Sharing the kinetic energy among the terms of the potential ln r + 4√r + r³ in four dimensions

In the continuum in four dimensions, H = −∇² + V(r) (ħ = 1, mass ½), with V(r) = ln r + 4√r + r³. Bound the lowest level E for ℓ = 0, ℓ = 2 and ℓ = 4 by splitting H into three one-term problems. Errors, in brackets, are relative to the kinetic energy.

Bounds are rounded outwards (lower ones down, upper ones up), and the scaled levels ε are rounded down. Errors come from the printed numbers.

Give each term a share x of T = −∇². The lowest level of a sum is at least the sum of the lowest levels, which by scaling are [ε − ½ ln(1/x)] for ln r, 4^(4/5) x^(1/5) ε for 4√r and x^(3/5) ε for r³. Each ε is the level for coefficients of unit size. It depends on λ, where the centrifugal term is (λ² − ¼)/r². Validated node counts bound ε from below. The best shares make ⟨T⟩ equal in the pieces' own ground states. Next, λ²/r² can have its own shares y, so that a piece's kinetic part is proportional to x(−d²/dr² − 1/(4r²)) + yλ²/r², and its own λ is λ√(y/x). The best y make the pieces agree on ⟨1/r²⟩ too. Moments are uncertified, as is a piece's slack, which is its energy in the true state minus its lowest level. Errors are measured from the middle of the true level's interval.

For ℓ = 0, λ = 1, and the true level has 8.80402 < E < 8.80403, ⟨T⟩ ≈ 3.57 and ⟨1/r²⟩ ≈ 1.82. With ε = 1.38618, 2.08626 and 4.78991, equal shares give 0.837 + 5.077 + 2.478, or E ≥ 8.39 (12%), and ⟨T⟩ ≈ 1.50, 3.05 and 4.46. Shares 0.14, 0.274 and 0.586 give 0.4031 + 4.8816 + 3.4759, or E ≥ 8.760 (1.2%), with ⟨T⟩ ≈ 3.57, 3.56 and 3.56, and ⟨1/r²⟩ ≈ 2.07, 1.97 and 1.70. With both kinds of share:
term | x | y | own λ | ε | level | ⟨1/r²⟩ | share of slack
ln r | 0.1 | 0.177 | 1.3304 | 1.56169 | 0.4104 | 1.83 | 32%
4√r | 0.23 | 0.317 | 1.1740 | 2.16439 | 4.8902 | 1.83 | 38%
r³ | 0.67 | 0.506 | 0.86904 | 4.43259 | 3.4858 | 1.83 | 30%
This sums to E ≥ 8.786 (0.50%), so y removes 59% of the error. The radial function exp(−½(r/b)²) has ⟨H⟩ ≈ 2/b² + 0.211392 + ln b + 4.53201√b + 3.32335b³. At b = 0.748 that is 3.57459 − 0.07896 + 3.91960 + 1.39085, so E ≤ 8.8061 (0.058%).

For ℓ = 2, λ = 3, and the true level has 15.911847 < E < 15.911848, ⟨T⟩ ≈ 7.15 and ⟨1/r²⟩ ≈ 0.592. With ε = 2.15784, 2.81186 and 10.6924, equal shares give 1.609 + 6.843 + 5.531, or E ≥ 13.98 (27%), and ⟨T⟩ ≈ 1.50, 4.11 and 9.96. Shares 0.07, 0.167 and 0.763 give 0.8282 + 5.9592 + 9.0905, or E ≥ 15.877 (0.49%), with ⟨T⟩ ≈ 7.14, 7.14 and 7.15, and ⟨1/r²⟩ ≈ 0.641, 0.626 and 0.580. With both kinds of share:
term | x | y | own λ | ε | level | ⟨1/r²⟩
ln r | 0.039 | 0.0805 | 4.3101 | 2.46 | 0.83790 | 0.592
4√r | 0.11 | 0.186 | 3.9010 | 3.06179 | 5.96900 | 0.592
r³ | 0.851 | 0.7335 | 2.7852 | 10.0245 | 9.09956 | 0.592
This sums to E ≥ 15.9064 (0.076%), so y removes 84% of the error. The radial function r² exp(−½(r/b)^2.1) has ⟨H⟩ ≈ 4.5042192/b² + 0.571691 + ln b + 5.3679544√b + 7.2796095b³. At b = 0.794 that is 7.144610 + 0.341019 + 4.783206 + 3.643926, so E ≤ 15.91277 (0.013%).

For ℓ = 4, λ = 5, and the true level has 23.118912 < E < 23.118913, ⟨T⟩ ≈ 11.1 and ⟨1/r²⟩ ≈ 0.366. With ε = 2.58871, 3.33036 and 17.2122, equal shares give 2.04 + 8.10 + 8.90, or E ≥ 19.0 (37%), and ⟨T⟩ ≈ 1.50, 4.86 and 16.0. Shares 0.0451, 0.119 and 0.8359 give 1.0393 + 6.5955 + 15.4571, or E ≥ 23.091 (0.25%), with ⟨T⟩ ≈ 11.1, 11.1 and 11.1, and ⟨1/r²⟩ ≈ 0.388, 0.383 and 0.363. With both kinds of share:
term | x | y | own λ | ε | level | ⟨1/r²⟩
ln r | 0.023 | 0.0498 | 7.3573 | 2.93425 | 1.04812 | 0.366
4√r | 0.073 | 0.129 | 6.6467 | 3.68074 | 6.61070 | 0.366
r³ | 0.904 | 0.8212 | 4.7655 | 16.4225 | 15.45754 | 0.366
This sums to E ≥ 23.1163 (0.024%), so y removes 91% of the error. The radial function r⁴ exp(−½(r/b)^2.1) has ⟨H⟩ ≈ 6.8742/b² + 0.7871071 + ln b + 5.9606959√b + 12.6896407b³. At b = 0.787 that is 11.0987150 + 0.5475801 + 5.2879134 + 6.1854816, so E ≤ 23.11970 (0.0071%).